Onsager's lower bound for Md²⁶⁺

The mendelevium ion Md²⁶⁺ has 75 electrons and a fixed nucleus, with H = Σᵢ(−½∇ᵢ² − 101/rᵢ) + W (continuum, nonrelativistic, atomic units), where W sums 1/rᵢⱼ over 2775 pairs. Bound its lowest energy E by replacing W with a one-electron potential.

Bounds are rounded outwards (lower ones down, upper ones up). Gaps and percentages come from the printed numbers.

The Hartree–Fock determinant [Xe] 4f¹⁴ 5d⁷ ⁴F gives E ≤ −31774. Its repulsion, 9936, is a spherical Hartree energy of 10413 less X = 477 for exchange and self-interaction. Dropping W leaves hydrogenic shells with 2, 8, 18, 32 and 15 electrons, so E ≥ −101²(2/2 + 8/8 + 18/18 + 32/32 + 15/50) ≥ −43865.

Smear each electron into a unit cloud ∝ exp(−|x − xᵢ|²/s²). By Newton's theorem two clouds repel by at most 1/rᵢⱼ, and the 75 clouds minus any screening charge σ have positive Coulomb energy, a square that we drop. If σ is a sum of Gaussians with charges q and radii a,

W ≥ Σᵢu(rᵢ) − D,  u(r) = Σq erf(r/√(a² + s²))/r − 1/(√(2π)s),  D = ΣΣqq′/√(π(a² + a′²)).

The electrons are now independent, so E is at least the sum of the 75 lowest levels of −½∇² − 101/r + u, less D. One Gaussian, with q = 61.9, a = 0.17 and s = 0.046, makes u = 61.9 erf(r/√0.031016)/r − 1/(0.046√(2π)) and D = 61.9²/(0.17√(2π)) ≤ 8991.72. Sturm counts bound the levels from below, per electron: 1s² −4713.83, 2s² −903.89, 2p⁶ −899.26, 3s² −251.37, 3p⁶ −243.68, 3d¹⁰ −226.98, 4s² −99.05, 4p⁶ −93.85, 4d¹⁰ −82.64, 4f¹⁴ −63.46, 5s² −58.03, 5p⁶ −55.69, 5d⁷ −50.94, so E ≥ −24148.44 − 8991.72 ≥ −33141.

Mean radii run from 0.015 to 0.66, so let each electron take, at each r, the allowed s that makes u largest. Each row refits the parameters (the first four rows start from the later ones), and its gap is measured from −31774.

Gaussians in σ | total charge | allowed widths | E ≥ | gap | gap/X | seconds
1 | 61.9 | 0.046 | −33141 | 1367 | 2.87 | 1
4 | 75.1 | 0.037 | −32676 | 902 | 1.89 | 1
4 | 75 | 0.022, 0.072 | −32386 | 612 | 1.28 | 1
5 | 75 | 0.017, 0.04, 0.095 | −32312 | 538 | 1.13 | 1
1 | 60.8 | all | −32898 | 1124 | 2.36 | 0.7
2 | 70.9 | all | −32302 | 528 | 1.11 | 0.9
3 | 73.6 | all | −32246 | 472 | 0.990 | 2
4 | 74.7 | all | −32236 | 462 | 0.969 | 3
5 | 74.9 | all | −32234 | 460 | 0.964 | 3

Of the first row's gap, more Gaussians alone remove 34%, free widths alone 18%, and both 66%.

With the single width 0.037, (q, a) = (5.3, 0.045), (13.8, 0.088), (32.5, 0.22), (23.5, 0.5) gives D ≤ 9883.13 and, per electron, the lower bounds 1s² −4633.10, 2s² −855.50, 2p⁶ −842.67, 3s² −243.58, 3p⁶ −233.47, 3d¹⁰ −210.72, 4s² −87.73, 4p⁶ −82.49, 4d¹⁰ −71.62, 4f¹⁴ −55.84, 5s² −43.80, 5p⁶ −41.49, 5d⁷ −37.03, so E ≥ −22792.51 − 9883.13 ≥ −32676.

The last row's (q, a) = (1.5, 0.014), (5, 0.037), (14.1, 0.091), (33.2, 0.23), (21.1, 0.52) gives D ≤ 10248.18 (the unrounded sum of self-energies near 64.1, 270, 872, 1912, 342 and cross terms near 214, 259, 244, 68.7, 810, 804, 228, 2136, 636, 1390). At a few radii, with one term for each Gaussian and the smeared electron's self-energy last, adding the terms as rounded:

r | best s | u(r) | screened charge 101 − ru
0.01 | 0.011 | 86 + 143 + 173 + 163 + 46 − 36 = 575 | 95.3
0.02 | 0.013 | 65 + 132 + 170 + 162 + 46 − 31 = 544 | 90.1
0.05 | 0.022 | 29.8 + 90.0 + 155.1 + 159.6 + 45.6 − 18.1 = 462.0 | 77.9
0.1 | 0.035 | 15.0 + 49.7 + 120.3 + 151.6 + 45.1 − 11.4 = 370.3 | 64.0
0.2 | 0.059 | 7.5 + 25.0 + 69.9 + 127.2 + 43.4 − 6.8 = 266.2 | 47.8
0.5 | 0.15 | 3.00 + 10.00 + 28.20 + 65.73 + 34.12 − 2.66 = 138.39 | 31.8
1 | 0.35 | 1.50 + 5.00 + 14.10 + 33.18 + 20.59 − 1.14 = 73.23 | 27.8

Its lowest levels, beside those of the bare nucleus:

subshell | electrons | −101²/2n² | level ≥ | running sum
1s | 2 | −5101 | −4541.74 | −9083.48
2s | 2 | −1275 | −830.67 | −10744.82
2p | 6 | −1275 | −809.08 | −15599.30
3s | 2 | −567 | −237.40 | −16074.10
3p | 6 | −567 | −226.22 | −17431.42
3d | 10 | −567 | −204.82 | −19479.62
4s | 2 | −319 | −82.38 | −19644.38
4p | 6 | −319 | −76.94 | −20106.02
4d | 10 | −319 | −66.58 | −20771.82
4f | 14 | −319 | −52.07 | −21500.80
5s | 2 | −204 | −36.50 | −21573.80
5p | 6 | −204 | −34.08 | −21778.28
5d | 7 | −204 | −29.61 | −21985.55

So E ≥ −21985.55 − 10248.18 ≥ −32234, and the gap of 460 is 1.4% of the upper bound's size and 4.6% of the repulsion. Deleting each Gaussian in turn, without refitting, costs 64, 332, 1166, 2309 and 367.

Evaluating each step in the determinant splits the gap (uncertified):

source | first row | last row
smearing | 573 | 200
square: clouds about their spherical mean | 348 | 255
square: that mean minus σ | 376 | 1
the rest: orbital relaxation, mesh and rounding | 70 | 4

The hole energy, u minus the potential of σ, stands in for exchange. Per electron:

orbital | ⟨r⟩ | s there | exchange | hole energy | ratio
1s | 0.015 | 0.012 | −35.7 | −54.1 | 1.5
2s | 0.062 | 0.025 | −15.1 | −26.0 | 1.7
2p | 0.053 | 0.023 | −15.0 | −28.9 | 1.9
3s | 0.15 | 0.047 | −7.86 | −14.2 | 1.8
3p | 0.15 | 0.047 | −7.73 | −15.0 | 1.9
3d | 0.13 | 0.042 | −7.60 | −15.8 | 2.1
4s | 0.32 | 0.088 | −4.31 | −7.83 | 1.8
4p | 0.32 | 0.088 | −4.16 | −7.98 | 1.9
4d | 0.31 | 0.085 | −3.89 | −8.06 | 2.1
4f | 0.29 | 0.080 | −3.50 | −8.09 | 2.3
5s | 0.62 | 0.19 | −1.95 | −3.89 | 2.0
5p | 0.63 | 0.19 | −1.78 | −3.83 | 2.2
5d | 0.66 | 0.20 | −1.55 | −3.66 | 2.4

Summed over the determinant's electrons, hole energies overshoot exchange by 37, 105, 138, 136 and 31 in shells n = 1, 2, 3, 4 and 5. The gap is 16 times the 5d orbital's binding energy, 28.4, far too coarse for ionization energies.